An exciton in a square quantum well

An electron and a hole with m_h/m_e = 4 lie between hard walls at z = 0 and 0.125. With p their relative momentum in the plane and r their distance, H = ½p² − 0.4∂²/∂z_e² − 0.1∂²/∂z_h² − 1/r, in effective atomic units. In the continuum, enclose E, the lowest level with L_z = 0 that is even about the midplane, measured from 32π².

Bounds are rounded outwards (lower ones down, upper ones up), with the costs Δ rounded down, and θ and the lowest K up. Percentages come from the printed bounds, and the one after “at most” is rounded up.

With ρ the distance in the plane, 1/r ≤ 1/ρ gives the two-dimensional level n = 1/2, E ≥ −2.

Subband n is sin(nπz/0.125). The next six pairs of electron and hole subbands of even parity, (1, 3), (2, 2), (1, 5), (2, 4), (3, 1) and (3, 3), cost 8/5, 3, 24/5, 27/5, 32/5 and 8 times 32π² more than the lowest, or at least Δ = 505, 947, 1515, 1705, 2021 and 2526. Hydrogen's ground state gives ⟨1/r⟩ ≤ √(2⟨K⟩) for the whole kinetic energy K. The ratio of that bound to K's excess over the threshold falls as K grows. So in the higher subbands it is greatest at their lowest K, about 822, where it's √1644/505 ≤ θ = 0.081. So 0.919Δ is left after the attraction. Let V(ρ) be the elements of 1/r from the lowest subband, with V₁ the diagonal one. Keeping that subband alone, the planar well of depth V₁ bounds E from above. Completing a square with each higher subband's remaining cost gives the deeper well W = V₁ + ΣV²/(0.919Δ), which bounds it from below. The table shows three of the V. Its W sums five, unrounded, and charges the rest of the variance to the sixth Δ.
ρ | 1/ρ | V₁ | V to (1, 3) | V to (2, 2) | V to (1, 5) | variance of 1/r | W | 0.98/ρ + 0.05
0.005 | 200 | 64.1 | −13 | 26 | −0.28 | 2600 | 66.1 | 196
0.009 | 111 | 50.6 | −9.1 | 17 | −0.26 | 870 | 51.3 | 109
0.02 | 50.0 | 33.4 | −4.3 | 7.8 | −0.22 | 130 | 33.5 | 49.1
0.03 | 33.3 | 25.7 | −2.5 | 4.5 | −0.18 | 38 | 25.7 | 32.7
0.06 | 16.7 | 15.1 | −0.72 | 1.3 | −0.082 | 2.7 | 15.1 | 16.4
0.1 | 10.0 | 9.57 | −0.22 | 0.38 | −0.032 | 0.25 | 9.57 | 9.85
0.2 | 5.00 | 4.94 | −0.034 | 0.058 | −0.0059 | 0.0058 | 4.94 | 4.95
0.4 | 2.50 | 2.49 | −0.0045 | 0.0078 | −8.2e-4 | 1.0e-4 | 2.49 | 2.50
0.7 | 1.43 | 1.43 | −8.6e-4 | 0.0015 | −1.6e-4 | 3.7e-6 | 1.43 | 1.45
1 | 1.00 | 0.999 | −3.0e-4 | 5.1e-4 | −5.5e-5 | 4.4e-7 | 0.999 | 1.03
The last column is proved to exceed W, so E ≥ −0.05 − 0.98²/(2·0.5²) ≥ −1.98. The mean squared separation along z is (1/64)·(1/6 − 1/π²) ≈ 0.001021, so far out V₁ ≈ 1/ρ − 5.11e-4/ρ³.

Fine staircases put V₁'s level between −1.71875 and −1.71660, so E ≤ −1.71660. All the V² add up to the variance of 1/r in the lowest subband, so W's sum can stop after a few terms, with the remainder charged to the next Δ:
terms | next Δ | lower | gap/binding | seconds
0 | 505 | −1.72404 | 0.43% | 0.7
1 | 947 | −1.72177 | 0.30% | 0.7
2 | 1515 | −1.72109 | 0.26% | 0.7
3 | 1705 | −1.72097 | 0.25% | 0.7
5 | 2526 | −1.72068 | 0.24% | 0.6
So one subband misses at most 0.24% of the binding energy, which is taken at the upper bound. The staircases' own error is 53% of the last gap.

The one-subband state has ⟨ρ⟩ ≈ 0.561 and ⟨V₁⟩ ≈ 3.22, and ⟨V²⟩/Δ is 0.20/505 ≈ 4.0e-4 for (1, 3), 0.69/947 ≈ 7.3e-4 for (2, 2), 5.4e-4/1515 ≈ 3.6e-7 for (1, 5), 0.067/1705 ≈ 3.9e-5 for (2, 4) and 0.20/2021 ≈ 9.9e-5 for (3, 1) (uncertified).

Scaling the width, with each E measured from its own subband:
width | θ | lower | upper | gap/binding
0.0375 | 0.025 | −1.89553 | −1.89412 | 0.074%
0.075 | 0.049 | −1.81210 | −1.80968 | 0.13%
0.1 | 0.065 | −1.76408 | −1.76087 | 0.18%
0.125 | 0.081 | −1.72068 | −1.71660 | 0.24%
0.15 | 0.097 | −1.68110 | −1.67606 | 0.30%